A spin-3 Bose gas with collision energies 0, 2, 4, 5: bounds for all particle numbers

N bosons of spin f = 3 share one spatial mode, so each has 7 states. With n_F the number of pairs of total spin F = 0, 2, 4, 6,
H = 2 n₂ + 4 n₄ + 5 n₆.
Bound the ground-state energy E_N for every N, and the energy per pair e = lim 2E_N/N².

Bounds are rounded outwards (lower ones down, upper ones up). Gaps and percentages come from the printed numbers.

The energy per pair is linear in the fractions x_F of pairs with each F, and any condensate bounds it from above. In one Zeeman state the x_F are squared Clebsch–Gordan coefficients, and the energies are about 5 for |3⟩, 4.545 for |2⟩, 3.883 for |1⟩ and 3.481 for |0⟩. The lowest has x = (1/7, 4/21, 18/77, 100/231). Among all superpositions of two Zeeman states, the following have the two lowest interior minima. The state √p |3⟩ + √(1 − p) |−3⟩ has 5 p² + 5 (1 − p)² + (257/77) p(1 − p), which is 1027/308 ≤ 3.335 at p = 1/2. The state √p |1⟩ + √(1 − p) |−1⟩ has (299/77) p² + (299/77) (1 − p)² + (449/77) p(1 − p), which is 1047/308 ≤ 3.400 at p = 1/2. A search over all 7 amplitudes finds nothing below the best of these, so e ≤ 3.335, with x ≈ (0.143, 0.298, 0.058, 0.501).

For k = 1, …, 6, the rank-k multipole's square, N + 2 Σ R_k(F) n_F with the 6j symbol R_k(F) = 7{3 3 F; 3 3 k}, isn't negative. So G_k = Σ R_k(F) x_F ≥ −1/(N − 1), which tends to 0. Minimizing over the x_F under such conditions bounds e from below. Start from e ≥ 0 at x₀ = 1, and each time impose the violated one that gains most.
1. G₁ = (−12 x₀ − 9 x₂ − 2 x₄ + 9 x₆)/12 is −1 there. Imposing G₁ ≥ 0 gives e ≥ 2.857, at x₀ = 3/7 and x₆ = 4/7. In its place, G₃ (which was −1.0) would give 1.714 and G₅ (which was −1.0) would give 1.411.
2. G₃ = (−6 x₀ + x₂ + x₄ + x₆)/6 is −1/3 there. Imposing G₃ ≥ 0 gives e ≥ 3.285, at x₀ = 1/7, x₂ = 1/3 and x₆ = 11/21. In its place, G₅ (which was −0.42) would give 3.285.
All 6 now hold. As Σ x_F = 1,
2 x₂ + 4 x₄ + 5 x₆ = 23/7 + 2 G₁ + (9/7) G₃ + (5/6) x₄,
so for every N, (23/7) N(N − 1) − (23/7) N ≤ 2E_N ≤ (1027/308) N(N − 1).

Unrounded, the best condensate has G₁ = 0, G₂ ≈ 0.42, G₃ = 0, G₄ ≈ 0.045, G₅ = 0, G₆ ≈ 0.27. With its energy rounded up to 3.335, the excess of 0.05 over 3.285 comes from the certificate's terms (multiplier times value in the unrounded state), led by (5/6)·0.0584 for x₄ (97%). The other 3% is rounding.

Any q of the bosons have at least the q-particle ground energy, so that energy per pair also bounds e. It can be taken for the plain H, or after subtracting the best multiples of the G_k.
q | levels | e ≥, plain | e ≥, with G_k | gap | time
2 | 4 | 0.000 | 3.285 | 7.9% | <1 ms
3 | 8 | 2.276 | 3.298 | 5.9% | 90 ms
4 | 18 | 2.276 | 3.304 | 4.9% | 0.1 s
6 | 58 | 2.718 | 3.312 | 3.7% | 0.2 s
8 | 151 | 2.902 | 3.318 | 2.7% | 0.2 s
12 | 676 | 3.064 | 3.323 | 1.9% | 1 s
Gaps are shares of 111/28 − 3.335, the gain over the mean pair energy. So 3.323 ≤ e ≤ 3.335, with the lower bound from the row q = 12, whose own certificate isn't printed. With the energy capped at that upper bound, the linear program proves that the optimal condensate has 0.127 ≤ x₀ and a spin per boson, √(12 G₁), of at most 0.51.

At finite N, the bounds on E_N are:
N | ≥ (same certificate) | ≥ (linear program at this N) | ≤ (diagonalization) | ≤ (condensate)
8 | 78.8 | 78.8 | 81.3 | 93.4
9 | 103.5 | 103.5 | 108.1 | 120.1
12 | 197.1 | 197.1 | 202.3 | 220.1
16 | 368.0 | 368.0 | 376.6 | 400.2
24 | 867.4 | 867.4 | 885.3 | 920.3